A dilute three-dimensional Bose gas with a hard core and four repulsive steps

Spinless bosons fill space, with ħ = mass = 1 and a pair potential v(r) that is infinite for r < 0.1, 36 up to r = 0.2, 16 up to r = 0.6, 1 up to r = 0.9, 0.25 up to r = 1 and 0 beyond. We bound the ground-state energy per particle, e, in the thermodynamic limit, at the densities n = 0.00002, n = 5×10⁻⁸, n = 5×10⁻⁹ and n = 5×10⁻¹⁷.

Bounds on e are rounded outwards (lower ones down, upper ones up), and the gaps between them come from the printed numbers. Each k² is rounded down.

Solve ∇²f = vf outwards, with sinh(κr)/r and cosh(κr)/r, κ = √v: κ = 6 gives f′/f = 6.172 at r = 0.2, κ = 4 gives f′/f = 2.491 at r = 0.6, κ = 1 gives f′/f = 0.9008 at r = 0.9 and κ = 0.5 gives f′/f = 0.6960 at r = 1. Matching 1 − a/r gives the scattering length a = 0.6960/1.696 = 0.4104. Energies marked * are in units of the dilute limit, 2πna.

Dyson's lemma. If −∇²f + vf = k²f has f > 0 and f′ ≥ 0 up to R, then integrating along rays in the other particles' Voronoi cells gives H ≥ k²X/2, where X counts the particles with a neighbour within R. The others form a packing, so their share is at most √2/(nR³) (Hales), and e ≥ k²(1 − share)/2.

From above, take such an f with f′(b) just above 0, scaled to 1 from b on. Its product over pairs has e = (n/2)∫g(v − ½∇²ln f) (Jackson–Feenberg). The bracket is nonnegative, and as f ≤ 1 the pair distribution obeys g ≤ f²/(1 − h)², with h = n∫(1 − f²). So e ≤ e₂/(1 − h)², where e₂ = (n/2)∫(f′² + vf²).

Quantity | n = 0.00002 | n = 5×10⁻⁸ | n = 5×10⁻⁹ | n = 5×10⁻¹⁷
na³ | 1.38×10⁻⁶ | 3.46×10⁻⁹ | 3.46×10⁻¹⁰ | 3.46×10⁻¹⁸
R | 51 | 370 | 860 | 410000
k² | 0.00000941 | 2.43×10⁻⁸ | 1.93×10⁻⁹ | 1.78×10⁻¹⁷
packed share | 0.533 | 0.558 | 0.445 | 0.410
e* ≥ | 0.0426 | 0.0416 | 0.0415 | 0.0407
b | 20 | 150 | 300 | 150000
h | 0.00836 | 0.00116 | 0.000465 | 1.16×10⁻⁶
e₂* | 1.0251 | 1.0033 | 1.0016 | 1.0000
e* ≤ | 1.0425 | 1.0057 | 1.0026 | 1.0001

Cells (Lieb–Yngvason). In Neumann cells of side ℓ, keep a share η of the kinetic energy, with gap Δ = ηπ²/(2ℓ²), and turn the rest into UX, with U = (1 − η)k²/2. In the constant state |0⟩ of p particles, let q be the chance that a pair is within R, and q₀ ≤ 1 its value without walls. Then ⟨X⟩ ≥ x = p(q/q₀)(1 − (1 − q₀)^(p−1)), and counting pairs gives ⟨X²⟩/⟨X⟩ ≤ w = min(p, p(p − 1)q[2 + (p − 2)(4q₀ + (p − 3)q)]/x). Since X ≥ X|0⟩⟨0|X/⟨X⟩, the cell's energy Eₚ is at least the smaller root of E² − (Δ + Uw)E + ΔUx, and E₁ = 0. If Eₚ ≥ μp − c up to a p at which Eₚ ≥ μp, superadditivity extends that to all p, and e ≥ μ − c/(nℓ³). The tables show a few p, and their x, w and Eₚ* use unrounded inputs.

n = 0.00002: ℓ = 53, R = 17, k² = 0.000261 and η = 0.35 give Δ* = 11.9, U* = 1.64 and q = 0.09360. Take μ* = 0.4014.
p | 2 | 6 | 10
x | 0.1872 | 2.132 | 4.996
w | 2.000 | 6.000 | 10.00
Eₚ* | 0.2453 | 2.126 | 4.025
Eₚ* − μ*p | −0.5575 | −0.2824 | 0.011
The worst of all p ≤ 10 is p = 2, so e* ≥ 0.4014 − 0.5575/2.97754, which certifies 0.214.

n = 5×10⁻⁸: ℓ = 490, R = 93, k² = 0.00000154 and η = 0.26 give Δ* = 41.4, U* = 4.42 and q = 0.02291. Take μ* = 0.7221.
p | 2 | 5 | 11 | 16
x | 0.04582 | 0.4389 | 2.219 | 4.522
w | 2.000 | 2.590 | 5.316 | 9.452
Eₚ* | 0.1675 | 1.566 | 7.017 | 11.56
Eₚ* − μ*p | −1.2767 | −2.0445 | −0.9261 | 0.0064
The worst of all p ≤ 16 is p = 5, so e* ≥ 0.7221 − 2.0445/5.88245, which certifies 0.374.

n = 5×10⁻⁹: ℓ = 1100, R = 200, k² = 1.54×10⁻⁷ and η = 0.18 give Δ* = 56.9, U* = 4.90 and q = 0.02034. Take μ* = 0.8532.
p | 2 | 3 | 6 | 12 | 18
x | 0.04068 | 0.1205 | 0.5802 | 2.371 | 5.115
w | 2.000 | 2.127 | 2.784 | 5.478 | 10.33
Eₚ* | 0.1704 | 0.5026 | 2.372 | 8.823 | 15.50
Eₚ* − μ*p | −1.536 | −2.057 | −2.7472 | −1.4154 | 0.1424
The worst of all p ≤ 18 is p = 6, so e* ≥ 0.8532 − 2.7472/6.655, which certifies 0.440.

n = 5×10⁻¹⁷: ℓ = 1.1×10⁶, R = 57000, k² = 6.64×10⁻¹⁵ and η = 0.043 give Δ* = 1360, U* = 24.6 and q = 0.0005494. Take μ* = 1.652.
p | 2 | 33 | 66 | 172 | 278
x | 0.001099 | 0.5750 | 2.314 | 15.39 | 39.08
w | 2.000 | 2.607 | 4.446 | 19.10 | 48.01
Eₚ* | 0.02613 | 13.66 | 54.81 | 347.7 | 717.5
Eₚ* − μ*p | −3.27787 | −40.856 | −54.222 | 63.556 | 258.244
The worst of all p ≤ 278 is p = 66, so e* ≥ 1.652 − 54.222/66.55, which certifies 0.837.

Result | n = 0.00002 | n = 5×10⁻⁸ | n = 5×10⁻⁹ | n = 5×10⁻¹⁷
e* ≥, cells reoptimized for Temple's Ux(Δ − Uw)/(Δ − Ux) | 0.183 | 0.331 | 0.416 | 0.835
best gap/upper bound | 79% | 63% | 56% | 16%